A band-filling lower bound for the infinite-U Hubbard model on the CdSO₄ net at n = 1/4

Spin-½ electrons move on an infinite three-dimensional lattice with sites A and B in each cell, and the operators c are projected so that no site is doubly occupied. Each cell's bonds, with the far end's cell offset in brackets, are of two types:
  α: A–B, B–A(0,0,1)
  β: A–A(1,0,0), B–B(0,1,0)
Each site has four bonds.

  H = −Σ_bonds t T_ij,

with T_ij = Σ_σ (c†_iσ c_jσ + h.c.) and n_i = n_i↑ + n_i↓. Here t = 1. There are n = 1/4 electrons per site, or 1/2 per cell, and e is the ground-state energy per site. How well does Pauli's principle for the projected operators bound e?

Bounds are rounded outwards (lower ones down, upper ones up), and a tiny safety margin can shift even round values. Gaps come from the printed numbers.

All sites are equivalent, so a ground state averaged over lattice symmetries and spin rotations has ⟨n_iσ⟩ = 1/8. The projected operators obey {c_iσ, c†_jσ} = δ_ij (1 − n_i,−σ), so a level ε of the hopping matrix holds at most 7/8 of an electron of each spin. For any μ,
  e ≥ 0.25μ + 2 avg f(ε), with f = min(0, τ) and τ = (7/8)(ε − μ),
where avg is the mean over the levels.

At wave vector k the levels solve ε² + (2 cos k₁ + 2 cos k₂)ε − 2 − 2 cos k₃ + 2 cos(k₁ + k₂) + 2 cos(k₁ − k₂) = 0. Let w sum the products of t over the walks of j steps from A to each site. By j:
    1: 1 on A(−1,0,0), B(0,0,−1), B, A(1,0,0). Σw² = 4.
    2: 4 on A; 1 on A(−2,0,0), B(−1,0,−1), B(−1,0,0), B(0,−1,−1), B(0,−1,0), A(0,0,−1), A(0,0,1), B(0,1,−1), B(0,1,0), B(1,0,−1), B(1,0,0), A(2,0,0). Σw² = 28.
    3: 7 on 4 sites; 2 on 6 sites; 1 on 24 sites. Σw² = 244.
    4: 28 on A; 12 on A(0,0,−1), A(0,0,1); 11 on 8 sites; 10 on A(−2,0,0), A(2,0,0); 4 on 4 sites; 3 on 4 sites; 2 on 18 sites; 1 on 32 sites. Σw² = 2444.
    5: 62 on B(0,0,−1), B; 60 on A(−1,0,0), A(1,0,0); 30 on A(0,−1,0), A(0,1,0); 28 on 4 sites; 18 on 8 sites; 17 on 6 sites; 15 on 8 sites; 13 on A(−3,0,0), A(3,0,0); 6 on 4 sites; 4 on 16 sites; 3 on 20 sites; 2 on 14 sites; 1 on 40 sites. Σw² = 26964.
    6: 244 on A; 135 on A(0,0,−1), A(0,0,1); 124 on 8 sites; 103 on A(−2,0,0), A(2,0,0); 72 on 4 sites; 50 on 4 sites; 42 on 8 sites; 39 on 8 sites; 38 on A(0,−2,0), A(0,2,0); 25 on 16 sites; 24 on A(0,0,−2), A(0,0,2); 22 on 4 sites; 19 on 8 sites; 16 on A(−4,0,0), A(4,0,0); 8 on 4 sites; 6 on 32 sites; 5 on 4 sites; 4 on 20 sites; 3 on 20 sites; 2 on 10 sites; 1 on 48 sites. Σw² = 318700.
The moment M_j = avg ε^j is (−1)^j w at the start, and M_2j = Σw². So M_2 = 4, M_4 = 28, M_6 = 244 and M_8 = 2444, and odd ones vanish.

A site's |t| add up to 4, so x = ε/4 lies in [−1, 1], and any polynomial p(x) ≤ f there gives a bound. It suffices that p ≤ 0 and p ≤ τ, which exact root isolation confirms. The mean of x^j is M_j/4^j, shown rounded where it is long.
  μ = −4: τ = 0.875ε + 3.5, p = −0.001, and −1 + 2(−0.001) gives e ≥ −1.0020.
  μ = −2.4: τ = 0.875ε + 2.1, p = −1.068x⁴ + 0.807x³ + 0.131x² − 0.107x − 0.02, and −0.6 + 2(−0.02 + 0.131 × 0.25 − 1.068 × 0.10938) gives e ≥ −0.8082.
  μ = −2.6: τ = 0.875ε + 2.275, p = −0.94x⁶ + 1.299x⁵ − 0.164x⁴ − 0.349x³ + 0.083x² + 0.023x − 0.007, and −0.65 + 2(−0.007 + 0.083 × 0.25 − 0.164 × 0.10938 − 0.94 × 61/1024) gives e ≥ −0.7704.
For the last, with each entry rounded from its exact value:
ε | τ | f | p
−4 | −1.225 | −1.225 | −2.001
−3 | −0.350 | −0.350 | −0.358
−2 | 0.525 | 0 | −0.020
−1 | 1.400 | 0 | −0.004
0 | 2.275 | 0 | −0.007
1 | 3.150 | 0 | −0.001
2 | 4.025 | 0 | −0.003
3 | 4.900 | 0 | −0.001
4 | 5.775 | 0 | −0.055

Upper bounds come from trial states. Uncorrelated sites, filled at random, have energy 0. A Fermi sea with one fixed spin direction on each site (a net spin of 0.12 per site) gives e ≤ −0.6391. Separate rods holding 3/4 of the bonds, in matrix-product states of bond dimension 50, give e ≤ −0.5533. A gap is the distance from a lower bound to −0.6391, relative to the energy 0.6391 gained over the uncorrelated sites.

Higher degrees use longer walks:
highest degree allowed | μ | lower bound | gap | seconds
2 | −4 | −1.0020 | 57% | 0.2
4 | −2.4 | −0.8082 | 26% | 0.1
6 | −2.6 | −0.7704 | 21% | 0.2
8 | −2.43 | −0.7572 | 18% | 0.2
12 | −2.43 | −0.7406 | 16% | 0.3
16 | −2.43 | −0.7351 | 15% | 0.3
24 | −2.38 | −0.7300 | 14% | 0.6

Without the projection, the degree-24 bound on the free band is −0.7464, a gap of 17%.

Anderson's bound instead spreads one cell of H − μN over equivalent terms of an operator h on the sites A000 B000 A010 B010 A011 B020, numbered from 1, and takes its lowest level over all particle numbers. Sites are named by position, so B100 is site B of cell (1,0,0). The best weights, at μ = −2.54, round to
  h = −0.56 T_12 − 1.44(T_34 + T_45)/2 − 1.23 T_24 − 0.77 T_46 + 0.35 n_1 + 1.18 n_2 + 0.72(n_3 + n_5)/2 + 2.44 n_4 + 0.39 n_6.
With 0, 1, 2, … electrons the lowest levels are about 0.00, −0.520, −0.518, −0.21, 0.32, 1.48, 5.08. The proved minimum gives e ≥ [−0.5198 − 2.54 × 0.5]/2 = −0.8949. A separate certificate, not shown, has less rounded coefficients, and its own minimum over all particle numbers gives −0.8945.
Below, n varies, and new upper bounds are from mean-field states.
n | no projection | degree 24 | cluster | upper bound
1/8 | −0.4101 | −0.4070 | −0.5001 | −0.3697
1/4 | −0.7464 | −0.7300 | −0.8945 | −0.6391
1/2 | −1.2883 | −1.1646 | −1.1691 | −0.8763
3/4 | −1.6466 | −1.0563 | −0.8716 | −0.6391
7/8 | −1.7351 | −0.6650 | −0.5001 | −0.3697
The cluster beats the degree-24 bound at n = 3/4 and 7/8.

Result: −0.7300 ≤ e ≤ −0.6391, a gap of 14%. The lower bound comes from band filling at degree 24, by a separate certificate that is not shown.